¹³⁷Cs in the g7/2–d5/2–d3/2–h11/2–s1/2 shell model with a contact force, spin 1/2

¹³⁷Cs is modelled as five protons outside an inert ¹³²Sn core, in the finite basis of the orbits 0g7/2, 1d5/2, 1d3/2, 0h11/2 and 2s1/2 at ε = 0, 1, 2.4, 2.8 and 3 MeV. They interact only through the contact force −C b³ δ(r₁ − r₂), for oscillator orbitals of length b, with C = 50 MeV. Bound E, the lowest of the 462 levels with spin I = 1/2 and either parity.

Bounds are rounded outwards (lower ones down, upper ones up). Gaps come from the printed numbers.

Some diagonal elements of the interaction V, in MeV:
g7/2–g7/2, J = 0, 2, 4, 6: −1.91, −0.46, −0.22, −0.11
g7/2–d5/2, J = 1…6: 0, −0.06, 0, −0.14, 0, −0.37
g7/2–d3/2, J = 2…5: −0.54, 0, −0.17, 0
d5/2–d5/2, J = 0, 2, 4: −1.75, −0.40, −0.17
d5/2–d3/2, J = 1…4: 0, −0.20, 0, −0.67
d3/2–d3/2, J = 0, 2: −1.17, −0.23
Between J = 0 pairs in g7/2, d5/2, d3/2, h11/2, s1/2, V ≈ [−1.91, −0.91, −0.74, −2.02, −0.46; −0.91, −1.75, −1.43, −1.05, −0.65; −0.74, −1.43, −1.17, −0.86, −0.53; −2.02, −1.05, −0.86, −2.37, −0.53; −0.46, −0.65, −0.53, −0.53, −1.60].

Average over all determinants of (g7/2)⁵. Pair counts times means of the unrounded V are 10·(−0.273) for g7/2–g7/2. With Σε = 0, this centroid, taken without regard to spin, is −2.73.

H is the sum over 10 pairs of V + (ε₁ + ε₂)/4, whose lowest eigenvalues are at least −4.959 (J = 0⁺), −1.267 (J = 2⁺), −1.093 (J = 0⁺) and −0.539 (J = 4⁺). So E ≥ 10·(−4.959) ≥ −49.59. By Sasaki's bound one pair state holds at most (5 − 1)/2 = 2 pairs, so filling the multiplets gives E ≥ 2·(−4.959) + 8·(−1.267) ≥ −20.06.

Minimizing ⟨H⟩ over two-body density matrices that obey necessary conditions gives a lower bound. Coupled to good angular momentum, the matrix has 160 entries, with ⟨I²⟩ = 3/4. D, Q and G require ⟨O†O⟩ ≥ 0 for O = aa, a†a† and a†a, and T1 and T2 require ⟨O†O + OO†⟩ ≥ 0 for a†a†a† and a†a†a, in blocks labelled by the rank and parity of O. Where a row's optimum clearly violates a block not yet imposed, one is named.
conditions | blocks, largest size | E ≥ | gap | violated eigenvalue | time
D | 17, 9 | −34.34 | 528% | G(1⁺): −0.55 | 60 ms
DQ | 34, 9 | −34.34 | 528% | G(1⁺): −0.55 | 0.1 s
DG | 37, 14 | −8.52 | 77% | T2(5/2⁺): −0.014 | 0.2 s
DQG | 54, 14 | −8.52 | 77% | T2(5/2⁺): −0.014 | 0.2 s
+T1 | 81, 37 | −8.52 | 77% | T2(5/2⁺): −0.014 | 1 s
+T2 | 112, 118 | −8.43 | 75% | – | 17 s
From above, diagonalization in the better parity sector (7,451 states, 2 s) gives −4.13. So −8.43 ≤ E ≤ −4.13 MeV, with the lower bound from the +T2 row, whose own certificate isn't printed. Gaps to that upper bound are shares of 5.72 MeV, the depth of V's lowest eigenvalue.

In the trial state, the DQG certificate's squares make up its gap of 4.39 MeV (G 96%, D 4%). Of its 20 G blocks, these matter most. Listed, from unrounded values, are the lowest eigenvalue at the DQ optimum, the MeV lost if the block is dropped, its squares' value in the trial state, and the main transitions in its leading square.
block | eigenvalue | loss | value | transitions
(1⁺) | −0.55 | 1.5 | 1.42 | 18% s1/2→s1/2, 17% d5/2→d5/2, 17% d3/2→d3/2
(5⁺) | −0.55 | 0.52 | 0.01 | 71% h11/2→h11/2, 17% g7/2→g7/2, 8% d5/2→g7/2
(3⁺) | −0.55 | 0.40 | 0.52 | 57% h11/2→h11/2, 26% d5/2→d5/2, 8% s1/2→d5/2
(2⁻) | −0.37 | 0.044 | 0.01 | 88% h11/2→g7/2, 12% g7/2→h11/2
(2⁺) | −0.52 | 0.0079 | 1.36 | 45% d3/2→g7/2, 12% d5/2→g7/2, 8% s1/2→d5/2
(4⁻) | −0.20 | 0.0065 | 0.005 | 42% h11/2→g7/2, 22% h11/2→d3/2, 18% d3/2→h11/2

The orbits' occupations (uncertified), and the number of pairs in the fullest J = 0 state:
optimum | g7/2 | d5/2 | d3/2 | h11/2 | s1/2 | pairs
DQ | 1.75 | 1.09 | 0.67 | 1.16 | 0.33 | 7.28
DQG | 3.18 | 0.87 | 0.25 | 0.63 | 0.08 | 2.06
+T1 | 3.18 | 0.87 | 0.25 | 0.63 | 0.08 | 2.06
+T2 | 3.13 | 0.90 | 0.26 | 0.63 | 0.08 | 2.07
diagonalization | 2.63 | 0.70 | 0.20 | 0.48 | 0.99 | 1.74

With ⟨H⟩ ≤ −4.13 added, the last rung proves that the lowest state has, on average, 0.29 to 5.00 nucleons in g7/2, 0.00 to 3.91 in d5/2, 0.00 to 2.19 in d3/2, 0.00 to 2.88 in h11/2 and 0.00 to 1.55 in s1/2.